Quenched free energy of a disordered hard-core gas on a chain

No two neighbouring sites of an infinite chain may both be occupied. A step adds a site, with weight u if occupied or v if empty. Steps are independently of type A with (u, v) = (4, 1) or B with (u, v) = (1, 4), equally likely. Bound γ = lim ⟨ln Z⟩/N = −βf per step.

Bounds are rounded outwards (lower ones down, upper ones up), and the gaps between them come from the printed numbers.

The state is the last site, empty or occupied. From the old state (row) to the new (column), the transfer matrices are A = [1 4; 1 0] and B = [4 1; 4 0].

By Jensen, averaging Z itself bounds γ from above: (1/2)A + (1/2)B = [5 5; 5 0]/2 has the characteristic polynomial 4λ² − 10λ − 25 and top eigenvalue (5 + 5√5)/4 ≈ 4.0451, so γ ≤ 1.3976. Multiplying each type's matrix by some c > 0 only adds ⟨ln c⟩ to γ, but can improve this annealed bound (Morita). Annealing shifts the types' frequencies to 0.366 and 0.634, and c = (2, 1) counters that. It gives [6 9; 6 0]/2, with eigenvalue (3 + 3√7)/2 ≈ 5.4686, and subtracting (1/2) ln 2 leaves γ ≤ 1.3525. Such weights on runs of 2, 3 and 4 steps give 1.3456, 1.34463 and 1.344421. From below, ln Z is convex in the entries' logarithms, so each entry may be replaced by its geometric mean: [2 2; 2 0] has eigenvalue 3.2361, and γ ≥ 1.1743.

End the product of matrices with the column e = (2, 1), which doesn't change γ. A step M after the k steps W multiplies Z by a weighted mean of the ratios of WMe's components to We's, whatever came earlier. So the mean logarithms of the least and greatest ratio bound γ.
k = 0: Ae = (6, 2): 2 to 3; Be = (9, 8): 9/2 to 8. So (1/2) ln 2 + (1/2) ln(9/2) ≤ γ ≤ (1/2) ln 3 + (1/2) ln 8, or 1.098 ≤ γ ≤ 1.590.
k = 1: AAe = (14, 6): 7/3 to 3; ABe = (41, 9): 9/2 to 41/6; BAe = (26, 24): 26/9 to 3; BBe = (44, 36): 9/2 to 44/9. So (1/4) ln(7/3) + (1/2) ln(9/2) + (1/4) ln(26/9) ≤ γ ≤ (1/2) ln 3 + (1/4) ln(41/6) + (1/4) ln(44/9), or 1.229 ≤ γ ≤ 1.427.
k = 2: AAAe = (38, 14): 7/3 to 19/7; AABe = (77, 41): 11/2 to 41/6; ABAe = (122, 26): 26/9 to 122/41; ABBe = (188, 44): 188/41 to 44/9; BAAe = (62, 56): 7/3 to 31/13; BABe = (173, 164): 173/26 to 41/6; BBAe = (128, 104): 26/9 to 32/11; BBBe = (212, 176): 53/11 to 44/9. So 1.313 ≤ γ ≤ 1.381.
k = 3: AAAAe = (94, 38): 47/19 to 19/7; AAABe = (241, 77): 11/2 to 241/38; AABAe = (226, 122): 226/77 to 122/41; AABBe = (364, 188): 188/41 to 52/11; ABAAe = (286, 62): 143/61 to 31/13; ABABe = (829, 173): 173/26 to 829/122; ABBAe = (544, 128): 136/47 to 32/11; ABBBe = (916, 212): 53/11 to 229/47; BAAAe = (166, 152): 83/31 to 19/7; BAABe = (349, 308): 11/2 to 349/62; BABAe = (514, 488): 514/173 to 122/41; BABBe = (796, 752): 188/41 to 796/173; BBAAe = (304, 248): 19/8 to 31/13; BBABe = (856, 692): 173/26 to 107/16; BBBAe = (616, 512): 154/53 to 32/11; BBBBe = (1024, 848): 53/11 to 256/53. So 1.330 ≤ γ ≤ 1.356.

Gaps are relative to the plain annealed bound's excess over the last row's midpoint, 0.0532.
k | sequences | γ ≥ | γ ≤ | gap | time
3 | 16 | 1.330 | 1.356 | 49% | <0.01 s
4 | 32 | 1.3405 | 1.3491 | 16% | <0.01 s
5 | 64 | 1.3426 | 1.3458 | 6.0% | <0.01 s
6 | 128 | 1.3438 | 1.3450 | 2.3% | <0.01 s
7 | 256 | 1.34415 | 1.34455 | 0.75% | <0.01 s
8 | 512 | 1.34431 | 1.34446 | 0.28% | <0.01 s
10 | 2,048 | 1.344366 | 1.344385 | 0.036% | 0.02 s
12 | 8,192 | 1.3443735 | 1.3443758 | 0.0043% | 0.05 s
14 | 32,768 | 1.34437438 | 1.34437468 | 0.00056% | 0.2 s

The periodic chain AB = [20 1; 4 1] grows at 1.5030 per step, above γ. Long pure stretches, with eigenvalues (1 + √17)/2 and 2 + 2√2, give 1.2576, below γ.